Boundary terms in a cluster bound for the Hubbard model on a two-dimensional net with 12-rings and five sites per cell at n = 1

Spin-½ electrons move on an infinite two-dimensional lattice with sites A, B, C, D and E in each cell. Each cell's bonds, with the far end's cell offset in brackets, are of four types:
  α: A–C, B–D
  β: A–D
  γ: C–E, B–E(0,1)
  δ: E–E(1,1)
Coordination numbers are 2 for A, B, C and D, and 4 for E.

  H = −Σ_bonds t T_ij + Σ_sites (U/2) q_i²,

with T_ij = Σ_σ (c†_iσ c_jσ + h.c.) and q_i = n_i − 1. Here t = 1 and U = 10. There is n = 1 electron per site, and e is the ground-state energy per site.

Take the cluster A00 B00 D00 E01 B11 E12, with sites numbered 1 to 6 in that order. Sites are named by position, so B10 is site B of cell (1,0). Which equalities between the means of equivalent operators raise its lower bound on e most, starting from equal weights?

Bounds are rounded outwards (lower ones down, upper ones up). Gaps and percentages come from the printed numbers.

Averaging a ground state over the lattice's symmetries keeps its energy and gives equivalent terms equal means. The equivalent sites are A ~ D and B ~ C. So if a cluster operator h has the same total coefficient, for each type of term, as one cell of H, then 5e = ⟨h⟩, which is at least the lowest level λ of h over all sectors of particle number and Sᶻ. Particle–hole symmetry makes a chemical potential unnecessary. A cluster's means refer to the lowest state of h, or to a mixture if there are several. The cluster has the bonds α 23, β 13, γ 24 56, δ 46. Equal weights give
  h = −2 T_23 − (T_13 + T_24 + T_46 + T_56) + 5(q_1² + q_2² + q_3² + q_5²) + 2.5(q_4² + q_6²),
and e ≥ −0.5244. The largest sector has 400 states. Some of the means that should agree are (uncertified)
  q_1² 0.018, q_3² 0.120;
  q_2² 0.126, q_5² 0.041;
  T_24 0.436, T_56 0.644.

Upper bounds come from trial states. Uncorrelated sites, filled at random so as to minimize just the on-site terms, have energy 0. A Hartree–Fock state in a doubled cell (local spins up to 0.48, hardly any net spin) gives e ≤ −0.2360. Separate strips holding 17/18 of the bonds, in matrix-product states of bond dimension 120, give e ≤ −0.2859. A gap is the distance from a lower bound to −0.2859, relative to the energy 0.2859 gained over the uncorrelated sites.

If operators F and G are equivalent in the lattice, a multiple of F − G may be added to h, and the best one forces ⟨F⟩ = ⟨G⟩. We write S_i for the spin at i, Y_ij = Σ_σ (c†_iσ c_jσ + h.c.)(n_i,−σ − n_j,−σ)² and S_ij = ½ c†_i σ c_j + h.c. (σ being the Pauli matrices). For the five types of operator whose means disagree most, among simple ones on up to three orbitals, imposing just the most violated relation gives
  Y_56 − Y_24, with mean 0.241: e ≥ −0.5197;
  S_2·S_4 − S_5·S_6, with mean 0.223: e ≥ −0.5155;
  T_56 − T_24, with mean 0.208: e ≥ −0.5212;
  S_4·S_5 − S_2·S_6, with mean 0.123: e ≥ −0.5151;
  q_3² − q_1², with mean 0.102: e ≥ −0.4559.
Each step below makes such trials and keeps the best, reoptimizing all coefficients. An arrow is a translation, and ~ another symmetry.
step | F | G | their sites | ⟨F⟩, ⟨G⟩ before | both after | lower bound | its rise as a share of the starting gap
1 | q_3² | q_1² | D00 ~ A00 | 0.120, 0.018 | 0.075 | −0.4559 | 29%
2 | S_2·S_4 | S_5·S_6 | B00 E01 → B11 E12 | −0.266, −0.441 | −0.294 | −0.4488 | 3.0%
3 | q_5² S_4·S_6 | q_2² S_4·S_6 | B11 E01 E12 ~ B00 E01 E12 | −0.0002, −0.031 | −0.010 | −0.4243 | 10%
4 | q_2² T_56 | q_5² T_24 | B00 B11 E12 ~ B11 B00 E01 | 0.063, 0.040 | 0.053 | −0.4213 | 1.3%
5 | Y_56 | Y_24 | B11 E12 → B00 E01 | 0.689, 0.576 | 0.609 | −0.4202 | 0.5%
6 | q_2² | q_5² | B00 → B11 | 0.074, 0.060 | 0.068 | −0.4168 | 1.4%
7 | S_4·S_26 | S_6·S_45 | E01 B00 E12 ~ E12 E01 B11 | −0.080, −0.152 | −0.103 | −0.4139 | 1.2%
8 | T_56 | T_24 | B11 E12 → B00 E01 | 0.643, 0.635 | 0.640 | −0.4137 | 0.1%

At step 3 the largest mismatch, 0.059 between q_2² T_46 and q_5² T_46, would have gained 0.0085, against 0.0245 for the one kept. Steps 2, 3, 4, 5 and 7 bring in operators that h did not contain. Rounded to three decimals, the final certificate adds to h
  4.858(q_3² − q_1²) + 0.021(S_2·S_4 − S_5·S_6) − 0.06(q_5² S_4·S_6 − q_2² S_4·S_6) − 0.012(q_2² T_56 − q_5² T_24) + 0.329(Y_56 − Y_24) + 4.992(q_2² − q_5²) + 0.257(S_4·S_26 − S_6·S_45) + 0.336(T_56 − T_24).
With 0, 1, 2, … electrons the lowest levels are about 25.00, 12.94, 4.02, 0.39, −1.86, −2.068, −2.068, −2.068, −1.86, 0.39, 4.02, 12.94, 25.00. The proved minimum gives e ≥ −2.0683/5 ≥ −0.4137.

Optimizing the weights of H's terms imposes 4 relations and gives −0.4137. Whole families, with P_ij = c†_i↑ c†_i↓ c_j↓ c_j↑ + h.c., X_ij = Σ_σ (c†_iσ c_jσ + h.c.)(n_i,−σ − ½) and R_kij = c†_k↑ c†_k↓ (c_i↓ c_j↑ + c_j↓ c_i↑) + h.c., add to that:
family | more relations | lower bound | share of that gap closed
+ q_k² S_i·S_j | 6 | −0.4136 | 0.1%
+ S_i·S_j | 2 | −0.4136 | 0.1%
+ the families on up to two orbitals together | 11 | −0.4135 | 0.2%
+ the families on up to three orbitals together | 27 | −0.4135 | 0.2%
The single families' largest mismatches at the optimized weights are q_2² S_5·S_6 −0.028 against q_5² S_2·S_4 −0.029; S_5·S_6 −0.354 against S_2·S_4 −0.370.
The families P_ij, q_i q_j, R_kij, X_ij, q_i² q_j², q_k T_ij, S_k·S_ij, q_k² T_ij and Y_ij, with 19 relations in all, gain next to nothing alone and have no row. The last row took 0.8 s from a warm start, and the eight chosen relations reach 99.8% of its gain over their starting point.

The gap 0.1276 of the best bound splits among the terms of H by the difference of their uncertified means:
term | coefficient per site | mean in the bound | in the best trial state | part of the gap
q_i² on A and D | 2 | 0.0550 | 0.0489 | −0.012
q_i² on B and C | 2 | 0.0685 | 0.0485 | −0.040
q_i² on E | 1 | 0.1231 | 0.0687 | −0.054
T_ij on α bonds | −0.4 | 0.5640 | 0.5557 | 0.003
T_ij on β bonds | −0.2 | 0.5569 | 0.4638 | 0.019
T_ij on γ bonds | −0.4 | 0.6395 | 0.4466 | 0.077
T_ij on δ bonds | −0.2 | 0.9540 | 0.2789 | 0.135

Result: −0.4135 ≤ e ≤ −0.2859, a gap of 45%. The lower bound comes from adding the families on up to two orbitals together, by a separate certificate that is not shown. The best mean-field energy found, −0.2360, is too high by 0.0499 to 0.1775.